A bulk exciton with Rashba coupling in both bands

In effective atomic units, H = ½p² + 0.25(σ_xp_y − σ_yp_x) + 0.1(τ_xp_y − τ_yp_x) − 1/r describes the relative motion at zero total momentum, with Pauli matrices σ and τ for the two carriers and no exchange. Enclose E, the second level with J_z = L_z + (σ_z + τ_z)/2 = 0, even parity under x → −x combined with σ_xτ_x and even parity in z, in the 3D continuum.

Bounds are rounded outwards (lower ones down, upper ones up), and each ε up to which W ≥ 0 is proved is rounded down. Gaps and percentages come from the printed numbers.

The mirror parity makes the two helicities equal, so the couplings add. Without the attraction, H₀ has in this sector the lowest band ½p² − √((0.35p_y)² + (0.35p_x)²). Its minimum is at |p| = 0.35, where the energy is E₀ = −0.35²/2 = −0.06125. Below, a label (m, spin) stands for its normalized projection on the mirror sector, so that m = 0 with ↑↓ has the spinor (|↑↓⟩ + |↓↑⟩)/√2.

Giving 0.29p² to the attraction puts its second level in this sector, n = 2, at −0.125/0.58. Then the band of H₀ − 0.29p² starts at −0.35²/0.84 = −7/48. Together, E ≥ −0.3614.

To prove E ≥ ε, show that H − ε has at most one negative eigenvalue. For a share t of the kinetic energy, write H − ε = [t(p² + λ²)/2 − 1/r] + W. The bracket is diagonal in the Sturmians, which are Coulomb functions with the common exponent λ and ⟨1/r⟩ = 1. Its entries are tλn − 1, with n = radial nodes + ℓ + 1, so only the first few are negative. If W ≥ 0, then W ≥ WP(PWP)⁻¹PW for any projector P (Aronszajn), and with P on a few Sturmians that leaves a finite matrix.

Now P takes all Sturmians with n ≤ N. The upper bound is Rayleigh–Ritz's in the same shells, with its own λ, and both are checked in interval arithmetic.
N | functions | λ | t | lower | upper | gap/binding | seconds, given λ
2 | 3 | 0.75 | 0.52 | −0.274 | −0.125 | 0.96 | 0.008
3 | 6 | 0.7 | 0.47 | −0.233 | −0.201 | 0.21 | 0.007
5 | 15 | 0.7 | 0.438 | −0.21659 | −0.21553 | 0.0068 | 0.01
7 | 28 | 0.7 | 0.437 | −0.2161288 | −0.216106 | 1.5e-4 | 0.01
10 | 55 | 0.7 | 0.43 | −0.216120522 | −0.216120474 | 3.1e-7 | 0.01
The binding energy obeys 0.154870474 ≤ E₀ − E ≤ 0.154870522, and relative gaps use its lower end. The earlier lower bound falls short of the best upper one by 94% (shared kinetic energy).

Keeping only the lowest angular momenta, at N = 7 and the same λ, with t searched afresh:
max ℓ | its weight in ψ at N = 10 (uncertified) | lower | upper
0 | 0.6025 | −0.271 | −0.124
1 | 0.3538 | −0.229 | −0.2083
2 | 0.0362 | −0.2180 | −0.2146
3 | 0.0067 | −0.21633 | −0.21594
4 | 6.8e-4 | −0.216145 | −0.216086

At N = 7 and λ = 0.7, a small t leaves more Sturmians with tλn < 1, and a large t makes W ≥ 0 fail sooner:
t | 1/(tλ) | W ≥ 0 is proved up to ε = | lower
0.04 | 35.7 | −0.0737 | none found
0.1 | 14.3 | −0.0926 | none found
0.2 | 7.14 | −0.1256 | −0.21652
0.437 | 3.27 | −0.2159 | −0.2161288
0.71 | 2.01 | −0.3852 | −0.386

The best Ritz function's moments (uncertified) are ⟨1/r⟩ ≈ 0.276, ⟨r⟩ ≈ 5.05, ⟨σ_xp_y − σ_yp_x⟩ ≈ −0.448, ⟨τ_xp_y − τ_yp_x⟩ ≈ −0.448 and ⟨σ·τ⟩ ≈ 1.00.

Other levels, bounded the same way:
sector | level | lower | upper | level − E ≥ | ≤
J_z = 0, odd mirror parity, even in z | 1 | −0.52203 | −0.52202 | −0.30591 | −0.30589
J_z = 1, even in z | 1 | −0.57237 | −0.57236 | −0.35625 | −0.35623
J_z = 2, even in z | 1 | −0.23604 | −0.23603 | −0.01992 | −0.01990
J_z = 0, even mirror parity, even in z | 1 | −0.61163 | −0.61162 | −0.39551 | −0.39549

Varying a factor on the coupling:
factor | E₀ | binding at least | at most
0.3 | −0.005513 | 0.12990 | 0.12991
0.7 | −0.03001 | 0.14406 | 0.14407
1 | −0.06125 | 0.15487 | 0.15488
1.4 | −0.1201 | 0.16728 | 0.16729